The lowest S° level of four bosons on a centre of charge 10: Temple's bound with correlated Gaussians

Four identical spinless bosons of unit mass and charge −1 move around a fixed charge Z = 10. In the continuum and in atomic units, H = Σᵢ(pᵢ²/2 − 10/rᵢ) + Σᵢ<ⱼ 1/rᵢⱼ. The sector S° has L = 0 and odd parity, with multiplets at E₁ ≤ E₂ ≤ …. Enclose E₁.

Bounds and ranges are rounded outwards (lower ends down, upper ends up), with c, η and U − E₁ rounded up, and ρ − U down. The tables' gaps and shares come from the printed numbers.

Without repulsion S° begins with 1s2p3p4p and 1s2p3d4d at −71.181. With hydrogenic orbitals of charge ζ, the repulsion in 1s2p3p4p S° is, in Slater integrals, F⁰(1s,2p) + G¹(1s,2p)/3 + F⁰(1s,3p) + G¹(1s,3p)/3 + F⁰(1s,4p) + G¹(1s,4p)/3 + F⁰(2p,3p) − F²(2p,3p)/5 − G⁰(2p,3p) + G²(2p,3p)/5 + F⁰(2p,4p) − F²(2p,4p)/5 − G⁰(2p,4p) + G²(2p,4p)/5 + F⁰(3p,4p) − F²(3p,4p)/5 − G⁰(3p,4p) + G²(3p,4p)/5 ≈ (59/243 + 112/6561 + 1783/16384 + 297/65536 + 0.06152 + 0.001844 + 0.09394 − 2022/390625 − 0.009909 + 0.002265 + 1457/26244 − 13/6561 − 560/177147 + 8.008×10⁻⁴ + 0.04749 − 0.003290 − 0.004428 + 0.001061)ζ ≤ 0.6098ζ. So E₁ ≤ (205/288)(ζ² − 20ζ) + 0.6098ζ, or −65.213 at ζ = 9.57. Temple's inequality needs a proved ρ ≤ E₂ above the trial energy U, and −71.181 falls 6.0 short of this one. Bazley's inequality 1/r₁₂ ≥ P(P r₁₂ P)⁻¹P gives solvable Hamiltonians below H, where P projects on pairs from a set of hydrogenic and compact Slater-type orbitals. All omitted orbitals of each l are lowered to the first of them (marked ≥) and feel no repulsion, so the lowest state that uses one is infinitely degenerate, and caps every bound.
orbitals | states | cap (core + omitted orbitals) | E₁ ≥ | E₂ ≥
no repulsion | – | – | −71.181 | −71.181
1s, 2p–4p, 3d–4d | 26 | P° + ≥4f, ≥4f at −66.675 | −66.675 | −66.675
1s, 2p–5p, 3d–5d, 4f + 2 compact | 330 | Pᵉ + ≥6p at −65.458 | −65.875 | −65.661
1s, 2p–5p, 3d–5d, 4f + 5 compact | 822 | Pᵉ + ≥6p at −65.323 | −65.718 | −65.534
1s, 2p–5p, 3d–5d, 4f + 9 compact | 2293 | Pᵉ + ≥6p at −65.287 | −65.673 | −65.477
1s, 2p–5p, 3d–5d, 4f + 14 compact | 5472 | Pᵉ + ≥6p at −65.268 | −65.648 | −65.450
1s, 2p–5p, 3d–5d, 4f–5f + 25 compact | 34972 | Pᵉ + ≥6p at −65.251 | −65.627 | −65.421
We take ρ = −65.421.

Let ψ be a normalized sum of Gaussians exp(−Σ aᵢⱼ rᵢ·rⱼ) times u·(v × w), with u, v and w linear in the rᵢ, projected on S°. Put U = ⟨H⟩, R = (H − U)ψ and σ = ‖R‖. No spectrum lies between E₁ and ρ, so ⟨(H − E₁)(H − ρ)⟩ ≥ 0, which is Temple's E₁ ≥ U − σ²/(ρ − U). Gaussians lack cusps, so it can pay to discount R at high momenta. Inserting a weight 1/(H + c) > 0 replaces σ² by (ρ + c)⟨R,(H + c)⁻¹R⟩. Split H into kinetic and potential energy, T + V. In this sector H ≥ −65.627, so a dilation gives 0.95T + V ≥ −65.627/0.95. Hence H + c ≥ 0.05(T + 4) for c = 69.29 ≥ 0.05 × 4 + 65.627/0.95. As (ρ + c)/0.05 ≤ 77.4, the weighted bound is E₁ ≥ U − 77.4η/(ρ − U), for any η ≥ ⟨R,(T + 4)⁻¹R⟩. In ball arithmetic, with gaps relative to a binding energy of about 1.76:
Gaussians | U | ρ − U | σ² | Temple | η | weighted | its gap | seconds
1 | −57.70 | not positive | 2860 | no bound | 7.12 | no bound | – | 0.5
8 | −65.5141 | 0.0931 | 1040 | −11237 | 0.0594 | −114.9 | 2800% | 3.3
30 | −65.5824 | 0.161 | 359 | −2296 | 0.00538 | −68.17 | 147% | 13
80 | −65.5915 | 0.170 | 126 | −807 | 0.00105 | −66.070 | 27% | 40
200 | −65.59274 | 0.171 | 44.1 | −324 | 1.42×10⁻⁴ | −65.6571 | 3.7% | 270
450 | −65.592875 | 0.171 | 20.2 | −184 | 2.50×10⁻⁵ | −65.6042 | 0.64% | 1400

To get η, use 1/(T + 4) ≤ 2.61 Σ t·exp(−tT) over t = 0.1, 0.01, …. For three of the bases, here is ⟨R,exp(−tT)R⟩ with its rounded share of the sum. At all smaller t it's replaced by σ².
t | eight Gaussians | 80 Gaussians | 450 Gaussians
0.1 | 0.0171 (7.5%) | 2.52×10⁻⁴ (6.3%) | 6.08×10⁻⁶ (6.4%)
0.01 | 0.527 (23%) | 0.0110 (27%) | 3.05×10⁻⁴ (32%)
0.001 | 6.03 (26%) | 0.118 (29%) | 0.00318 (33%)
10⁻⁴ | 47.2 (21%) | 0.784 (20%) | 0.0160 (17%)
10⁻⁵ | 387 (17%) | 4.12 (10%) | 0.0600 (6.3%)
10⁻⁶ | – | 14.7 (3.7%) | 0.222 (2.3%)
10⁻⁷ | – | – | 0.856 (0.89%)
the rest | 1040 (5.1%) | 126 (3.5%) | 20.2 (2.3%)

The last bound loses 77.4 × 2.50×10⁻⁵/0.171 = 0.0113, where Temple's loses 20.2/0.171 = 118. Down the ladder the residual's effective kinetic energy σ²/η runs 400, 18000, 67000, 120000, 310000, 810000, against ⟨T⟩ ≈ 65.6. The earlier U lie 1.1, 1.3, 1.9, 1.3 and 0.95 times their η above the last U, whereas the bound has to allow for an error of 453η. The weighted bound first beats the comparison's −65.627 at 450 Gaussians. With ρ = −71.181, −66.675 or −65.661 there would be no bound. Choosing the share of T and c afresh, the last gap would be 1.8% with ρ = −65.534, 0.94% with ρ = −65.477, 0.77% with ρ = −65.450 and 0.55% if ρ reached −65.390, a separate upper bound on E₂.

Thus −65.6042 ≤ E₁ ≤ −65.592875, with the lower bound from the weighted column at 450 Gaussians. Only a core of unnatural parity couples with a free boson to S°. The S° continuum starts at the lowest Pᵉ level of three bosons, which a separate calculation puts in [−63.831, −63.830]. So E₁ is bound by 1.761 to 1.775. By Eckart, at most (U − E₁)/(ρ − E₁) ≤ 0.0114/0.183 ≤ 0.063 of ψ's weight is in other levels. Uncertified, ψ has ⟨rᵢ⟩ = 1.272, ⟨rᵢⱼ⟩ = 2.182, ⟨1/rᵢ⟩ = 3.4071 and ⟨1/rᵢⱼ⟩ = 0.8497, so ⟨V⟩ = −40 × 3.4071 + 6 × 0.8497 ≈ −131.2.

The same method at other charges:
Z | ρ without repulsion | ρ with Bazley's | Gaussians | U | η | weighted
4 | −11.3889 | −9.4467 | 450 | −9.4457650 | 6.96×10⁻⁶ | no bound
6 | −25.625 | −22.3804 | 450 | −22.467591 | 1.16×10⁻⁵ | −22.47155
18 | −230.625 | −219.835 | 450 | −220.174427 | 5.36×10⁻⁵ | −220.2191